NH⁷⁺ at a bond length of 0.4: bounding the mean distance from the nucleus of charge 7 from both sides by a moment bootstrap

An electron moves around two fixed nuclei on the z axis: A, of charge 7, at z = −0.2, and B, of charge 1, at z = 0.2. Its distances are a from A and b from B. E is the ground-state energy. In atomic units, without the constant Coulomb energy between A and B,
  H = −∇²/2 + V, with V = −7/a − 1/b.
Take it as known from a trial state that E ≤ −26.9984. The trial state's other means are not bounds, however. The task is to bound the mean distance from the nucleus of charge 7 in the exact state, without a basis set.

Use the prolate spheroidal coordinates λ = 5(a + b)/2 and μ = 5(a − b)/2, and let p = λ² − μ², so that λ ≥ 1, −1 ≤ μ ≤ 1 and V = 30μ/p − 40λ/p. The lowest state is unique and has no nodes, so it is a function of λ and μ. With Δ = ∇²,
  |∇λ|² = 25(λ² − 1)/p, |∇μ|² = 25(1 − μ²)/p, ∇λ·∇μ = 0, Δλ = 50λ/p, Δμ = −50μ/p.
The quantity to bound is the mean of O = λ/5 + μ/5. In the trial state, which comes from a large variational calculation, this mean is about 0.214 (computed).

Let ψ be the lowest state, ⟨X⟩ the mean of X with weight |ψ|², and g = ∇ ln ψ. For any function f, ⟨f(H − E)⟩ = 0, which after integrating by parts reads
  ⟨f|g|²/2 + f(V − E) − Δf/4⟩ = 0.
For any vector field Y, integrating by parts gives
  ⟨Y·g + div Y/2⟩ = 0,
where div(h∇v) = ∇h·∇v + hΔv. Here Y and ∇f must stay bounded near the charges, have no jumps, and grow at most like a power, so that no boundary term is left. The bootstrap keeps a few of these identities, forgets that they come from a wave function, and allows any probability distribution of the configuration and of g that satisfies them. The bound is the most extreme mean of any allowed distribution. An identity that this distribution already satisfies can't improve it alone. One that it violates may not either, if other distributions tie with it. To prove a bound, add the identities with multipliers, so that f and Y become sums. Completing the square in g gives
  ⟨f(V − E) − Δf/4 + div Y/2 − |Y|²/(2f)⟩ ≤ 0, provided that f ≥ 0.
As f ≥ 0, this stays true with E raised to −26.9984. Call the function in these brackets U. Then if O + U ≥ C everywhere, ⟨O⟩ ≥ C, and if O − U ≤ C everywhere, ⟨O⟩ ≤ C. “Proved” means that this was verified rigorously for all configurations by Bernstein subdivision. Proved bounds are rounded outwards. Limits are for ε → 0⁺, and a vanishing probability can still add to a mean that is large there. The distributions are rounded, so they meet even the kept identities only to within about 3% of their terms.

Each round scans a list of 26 simple identities for single additions, taking each f with its matching Y. It also looks for groups, by adding all the identities up to some degree and, if they gain, dropping the least useful in turn. It sets aside additions that gain too little, are numerically doubtful, or would bring more than 6 new identities or 14 in all. Of the rest it keeps the one with the largest estimate of ln(old gap/new gap)/(n + 1), even if another has a better bound. Here n is the number of identities added, and the gap is to the trial state's mean of O. Any other additions shown are picked afterwards, and only if their bounds are worse and don't nearly tie. The tests on the distributions also come afterwards, and play no part in the choice.

First the lower bound. Start with (1) and (2):
  (1) f = 1: ⟨|g|²⟩/2 + 30⟨μ/p⟩ − 40⟨λ/p⟩ − E = 0.
  (2) Y = ∇λ: ⟨∇λ·g⟩ + 25⟨λ/p⟩ = 0.
With f = 0.00008 and Y = 0.0004∇λ, ⟨O⟩ ≥ 0.021 is proved.
The allowed distribution with the smallest ⟨O⟩ is about this one (computed), which no wave function has:
  probability 1 at λ = 1.11, μ = −1 (on the axis, 0.022 from A), with g = −5∇λ

Round 1. Some of the candidate identities, tested on this distribution with E = −26.9984:
  (3) f = μ: ⟨μ|g|²⟩/2 + 25⟨μ/p⟩/2 − 40⟨λμ/p⟩ + 30⟨μ²/p⟩ − E⟨μ⟩ = 0.
    Here the left side is −313 − 54 + 191 + 129 − 27 ≈ −74.
  (4) Y = μ∇λ: ⟨μ∇λ·g⟩ + 25⟨λμ/p⟩ = 0.
    Here the left side is 125 − 120 ≈ 5.
  (5) Y = λ∇μ: ⟨λ∇μ·g⟩ − 25⟨λμ/p⟩ = 0.
    Here the left side is 0 + 120 ≈ 120.
  (6) Y = ∇μ: ⟨∇μ·g⟩ − 25⟨μ/p⟩ = 0.
    Here the left side is 0 + 108 ≈ 108.
Adding identities to those kept so far would give (computed):
  (3) and (4): ⟨O⟩ ≥ 0.024
  (5): ⟨O⟩ ≥ 0.134
  (6): ⟨O⟩ ≥ 0.090
Keep (5). With f = 0.0153 and Y = 0.025∇λ + 0.018λ∇μ, ⟨O⟩ ≥ 0.132 is proved.
The allowed distribution with the smallest ⟨O⟩ is about this one (computed), which no wave function has:
  probability 1 at λ = 1.39, μ = −0.71 (0.14 from A), with g = −1.63∇λ − 1.64∇μ
  probability 0.16ε at λ = 1, μ = ε − 1 (at A), with g = −1.63∇λ − 1.18∇μ

Round 2. Some of the candidate identities, tested on this distribution with E = −26.9984:
  (7) f = λ: ⟨λ|g|²⟩/2 − 25⟨λ/p⟩/2 − 40⟨λ²/p⟩ + 30⟨λμ/p⟩ − E⟨λ⟩ = 0.
    Here the left side is 46.4 − 13.2 − 57.3 − 23.1 + 37.5 ≈ −9.7.
  (8) Y = λ∇λ: ⟨λ∇λ·g⟩ + 75⟨λ²/p⟩/2 − 25⟨1/p⟩/2 = 0.
    Here the left side is −37.0 + 53.7 − 9.8 ≈ 6.9.
  (3) as above.
    Here the left side is −23.7 − 7.2 + 30.8 + 13.0 − 19.2 ≈ −6.3.
  (4) as above.
    Here the left side is 18.9 − 19.3 ≈ −0.4.
  (9) Y = μ∇μ: ⟨μ∇μ·g⟩ + 25⟨1/p⟩/2 − 75⟨μ²/p⟩/2 = 0.
    Here the left side is 10.1 + 9.8 − 16.2 ≈ 3.7.
Adding identities to those kept so far would give (computed):
  (7) and (8): ⟨O⟩ ≥ 0.155
  (3) and (4): ⟨O⟩ ≥ 0.142
  (3), (4), (7), (8) and (9): ⟨O⟩ ≥ 0.178
Keep (3), (4), (7), (8) and (9). Leaving one of them out would give, for example (computed):
  (3), (4), (7) and (8) alone: ⟨O⟩ ≥ 0.164
  (3), (4), (7) and (9) alone: ⟨O⟩ ≥ 0.151
With f = 0.0157 + 0.00405λ − 0.0159μ and Y = (0.023 + 0.01λ − 0.022μ)∇λ + (0.019λ − 0.02μ)∇μ, ⟨O⟩ ≥ 0.177 is proved.
The allowed distribution with the smallest ⟨O⟩ is about this one (computed), which no wave function has:
  probability 0.953 at λ = 1.43, μ = −0.68 (0.15 from A), with g = −1.62∇λ − 1.26∇μ
  probability 0.027 at λ = 1.15, μ = 1 (on the axis, 0.030 from B), with g = −2.8∇λ − 0.42∇μ
  probability 0.02 at λ = 1, μ = −0.92 (between A and B, 0.016 from A), with g = −1.55∇λ − 1.09∇μ
  probability 0.11ε at λ = 1/ε + 1, μ = 1 (far away, on the axis, on the side of B), with g = −2.47∇λ − 4.69∇μ

Round 3. Some of the candidate identities, tested on this distribution with E = −26.9984:
  (10) Y = λμ∇λ: ⟨λμ∇λ·g⟩ + 75⟨λ²μ/p⟩/2 − 25⟨μ/p⟩/2 = 0.
    Here the left side is 15.8 − 31.7 + 5.6 ≈ −10.3.
  (6) as above.
    Here the left side is −10.7 + 11.1 ≈ 0.4.
  (11) Y = μ²∇μ: ⟨μ²∇μ·g⟩ + 25⟨μ/p⟩ − 50⟨μ³/p⟩ = 0.
    Here the left side is −5.2 − 11.1 + 10.4 ≈ −5.9.
  (12) f = λμ: ⟨λμ|g|²⟩/2 + 30⟨λμ²/p⟩ − 40⟨λ²μ/p⟩ − E⟨λμ⟩ = 0.
    Here the left side is −15.2 + 18.1 + 33.9 − 21.7 ≈ 15.1.
  (13) f = λ²: ⟨λ²|g|²⟩/2 + 25⟨1/p⟩/2 − 75⟨λ²/p⟩/2 − 40⟨λ³/p⟩ + 30⟨λ²μ/p⟩ − E⟨λ²⟩ = 0.
    Here the left side tends to +∞.
Adding identities to those kept so far would give (computed):
  (10): no gain (meaning under about 1% of what is left to gain)
  (6): ⟨O⟩ ≥ 0.180
  (11): ⟨O⟩ ≥ 0.185
  (10) and (12): ⟨O⟩ ≥ 0.182
  (6), (11) and (13): ⟨O⟩ ≥ 0.203
Keep (6), (11) and (13). Leaving one of them out would give, for example (computed):
  (6) and (11) alone: ⟨O⟩ ≥ 0.188
  (6) and (13) alone: ⟨O⟩ ≥ 0.189
With f = 0.0857 − 0.0122λ − 0.015μ + 0.0006λ² and Y = (0.11309 − 0.008λ − 0.0169μ)∇λ + (0.1 − 0.0075λ − 0.026μ − 0.004μ²)∇μ, ⟨O⟩ ≥ 0.2031 is proved.
The allowed distribution with the smallest ⟨O⟩ is left out, because once rounded it would make an addition that gains look useless.

Round 4. Some of the candidate identities:
  (14) Y = μ³∇λ: ⟨μ³∇λ·g⟩ + 25⟨λμ³/p⟩ = 0.
  (15) Y = λμ∇μ: ⟨λμ∇μ·g⟩ + 25⟨λ/p⟩/2 − 75⟨λμ²/p⟩/2 = 0.
  (16) f = μ³: ⟨μ³|g|²⟩/2 − 75⟨μ/p⟩/2 + 75⟨μ³/p⟩ − 40⟨λμ³/p⟩ + 30⟨μ⁴/p⟩ − E⟨μ³⟩ = 0.
  (17) Y = μ²∇λ: ⟨μ²∇λ·g⟩ + 25⟨λμ²/p⟩ = 0.
  (18) Y = λ²∇λ: ⟨λ²∇λ·g⟩ + 50⟨λ³/p⟩ − 25⟨λ/p⟩ = 0.
Adding identities to those kept so far would give (computed):
  (15): ⟨O⟩ ≥ 0.2042
  (17): ⟨O⟩ ≥ 0.2038
  (10): ⟨O⟩ ≥ 0.2046
  (18): ⟨O⟩ ≥ 0.2038
  (14) and (16): ⟨O⟩ ≥ 0.2091
Keep (14) and (16). Leaving one of them out would give, for example (computed):
  (14) alone: ⟨O⟩ ≥ 0.2036
  (16) alone: ⟨O⟩ ≥ 0.2064
With f = 0.106574 − 0.01314λ − 0.0125μ + 0.0006λ² + 0.0019μ³ and Y = (0.14225 − 0.009λ − 0.0126μ + 0.0025μ³)∇λ + (0.13 − 0.00906λ − 0.024μ − 0.0046μ²)∇μ, ⟨O⟩ ≥ 0.2089 is proved.

Now the upper bound. Start with (1) and (2).
No bound is found with these alone, so the search first adds (7) and (9).
With f = 0.0013 + 0.009λ and Y = 0.02∇λ − 0.017μ∇μ, ⟨O⟩ ≤ 0.339 is proved.
The allowed distribution with the largest ⟨O⟩ is about this one (computed), which no wave function has:
  probability 0.51 at λ = 1.28, μ = −0.76 (0.10 from A), with g = −1.56∇λ − 1.01∇μ
  probability 0.49 at λ = 2.3, μ = 0.6 (0.34 from B), with g = −0.909∇λ + 0.464∇μ

Round 1. Some of the candidate identities, tested on this distribution with E = −26.9984:
  (6) as above.
    Here the left side is −4.39 + 7.64 ≈ 3.25.
  (4) as above.
    Here the left side is 3.28 − 8.26 ≈ −4.98.
  (8) as above.
    Here the left side is −37.6 + 49.3 − 7.3 ≈ 4.4.
  (5) as above.
    Here the left side is −4.87 + 8.26 ≈ 3.39.
Adding identities to those kept so far would give (computed):
  (6): ⟨O⟩ ≤ 0.316
  (4), (5) and (8): ⟨O⟩ ≤ 0.240
  (5): ⟨O⟩ ≤ 0.333
  (8): ⟨O⟩ ≤ 0.295
Keep (4), (5) and (8). Leaving one of them out would give, for example (computed):
  (4) and (5) alone: ⟨O⟩ ≤ 0.293
  (4) and (8) alone: ⟨O⟩ ≤ 0.286
With f = 0.0018 + 0.0159λ and Y = (0.0105 + 0.017λ − 0.0068μ)∇λ + (0.015λ − 0.0101μ)∇μ, ⟨O⟩ ≤ 0.242 is proved.
The allowed distribution with the largest ⟨O⟩ is about this one (computed), which no wave function has:
  probability 0.845 at λ = 1.35, μ = −0.73 (0.12 from A), with g = −1.65∇λ − 1.19∇μ
  probability 0.13 at λ = 1.8, μ = 1 (on the axis, 0.16 from B), with g = −1.13∇λ − 0.556∇μ
  probability 0.025 at λ = 1, μ = 0.7 (between A and B, 0.060 from B), with g = −1.28∇λ − 0.448∇μ
  probability 0.28ε at λ = 1/ε + 1, μ = 1 (far away, on the axis, on the side of B), with g = −1.07∇λ − 0.943∇μ

Round 2. Some of the candidate identities, tested on this distribution with E = −26.9984:
  (11) as above.
    Here the left side is −4.99 − 9.65 + 9.00 ≈ −5.64.
  (3) as above.
    Here the left side is −15.2 − 4.8 + 20.3 + 12.9 − 12.7 ≈ 0.5.
  (19) Y = λ²∇μ: ⟨λ²∇μ·g⟩ − 25⟨λ²μ/p⟩ = 0.
    Here the left side is −16.9 + 16.2 ≈ −0.7.
  (15) as above.
    Here the left side is 8.8 + 13.0 − 22.5 ≈ −0.7.
  (6) as above.
    Here the left side is −9.39 + 9.65 ≈ 0.26.
Adding identities to those kept so far would give (computed):
  (11): ⟨O⟩ ≤ 0.2324
  (3): no gain
  (19): ⟨O⟩ ≤ 0.2399
  (15): ⟨O⟩ ≤ 0.2390
  (6): ⟨O⟩ ≤ 0.2397
Keep (11). With f = 0.006 + 0.01781λ and Y = (0.0164 + 0.02λ − 0.008μ)∇λ + (0.022λ − 0.0115μ − 0.0017μ²)∇μ, ⟨O⟩ ≤ 0.2331 is proved.
The allowed distribution with the largest ⟨O⟩ is about this one (computed), which no wave function has:
  probability 0.734 at λ = 1.37, μ = −0.53 (0.17 from A), with g = −1.58∇λ − 1.18∇μ
  probability 0.17 at λ = 1.33, μ = −1 (on the axis, 0.066 from A), with g = −1.72∇λ − 1.32∇μ
  probability 0.096 at λ = 1.45, μ = 0.65 (0.16 from B), with g = −1.26∇λ − 0.745∇μ
  probability 0.28ε at λ = 1/ε + 1, μ = 0 (far away, in the midplane), with g = −1.12∇λ − 1.24∇μ

Round 3. Some of the candidate identities, tested on this distribution with E = −26.9984:
  (6) as above.
    Here the left side is −10.4 + 10.7 ≈ 0.3.
  (19) as above.
    Here the left side is −19.6 + 19.3 ≈ −0.3.
  (13) as above.
    Here the left side tends to +∞.
Adding identities to those kept so far would give (computed):
  (6): ⟨O⟩ ≤ 0.2308
  (19): ⟨O⟩ ≤ 0.2321
  (13): ⟨O⟩ ≤ 0.2268
Keep (13). With f = 0.0061 + 0.0161λ + 0.0002λ² and Y = (0.0144 + 0.0192λ − 0.0076μ)∇λ + (0.02λ − 0.0114μ − 0.0016μ²)∇μ, ⟨O⟩ ≤ 0.2273 is proved.
The allowed distribution with the largest ⟨O⟩ is about this one (computed), which no wave function has:
  probability 0.573 at λ = 1.31, μ = −0.57 (0.15 from A), with g = −1.59∇λ − 1.17∇μ
  probability 0.2 at λ = 2.22, μ = −0.48 (0.35 from A), with g = −1.42∇λ − 1.16∇μ
  probability 0.085 at λ = 2.6, μ = −1 (on the axis, 0.32 from A), with g = −1.46∇λ − 1.25∇μ
  probability 0.054 at λ = 1, μ = 0.46 (between A and B, 0.11 from B), with g = −1.34∇λ − 0.644∇μ
  probability 0.048 at λ = 1.12, μ = −1 (on the axis, 0.024 from A), with g = −1.78∇λ − 1.32∇μ
  probability 0.04 at λ = 2.4, μ = 1 (on the axis, 0.28 from B), with g = −1.15∇λ − 0.763∇μ

Round 4. Some of the candidate identities, tested on this distribution with E = −26.9984:
  (12) as above.
    Here the left side is −21.9 + 14.4 + 30.4 − 21.5 ≈ 1.4.
  (10) as above.
    Here the left side is 22.8 − 28.5 + 5.2 ≈ −0.5.
  (6) as above.
    Here the left side is −10.0 + 10.5 ≈ 0.5.
Adding identities to those kept so far would give (computed):
  (10) and (12): ⟨O⟩ ≤ 0.2260
  (6): ⟨O⟩ ≤ 0.2228
Keep (6). With f = 0.035529 + 0.01125λ + 0.00015λ² and Y = (0.05438 + 0.012λ − 0.0072μ)∇λ + (0.04 + 0.012λ − 0.0148μ − 0.0032μ²)∇μ, ⟨O⟩ ≤ 0.2232 is proved.

Together, 0.2089 ≤ ⟨O⟩ ≤ 0.2232.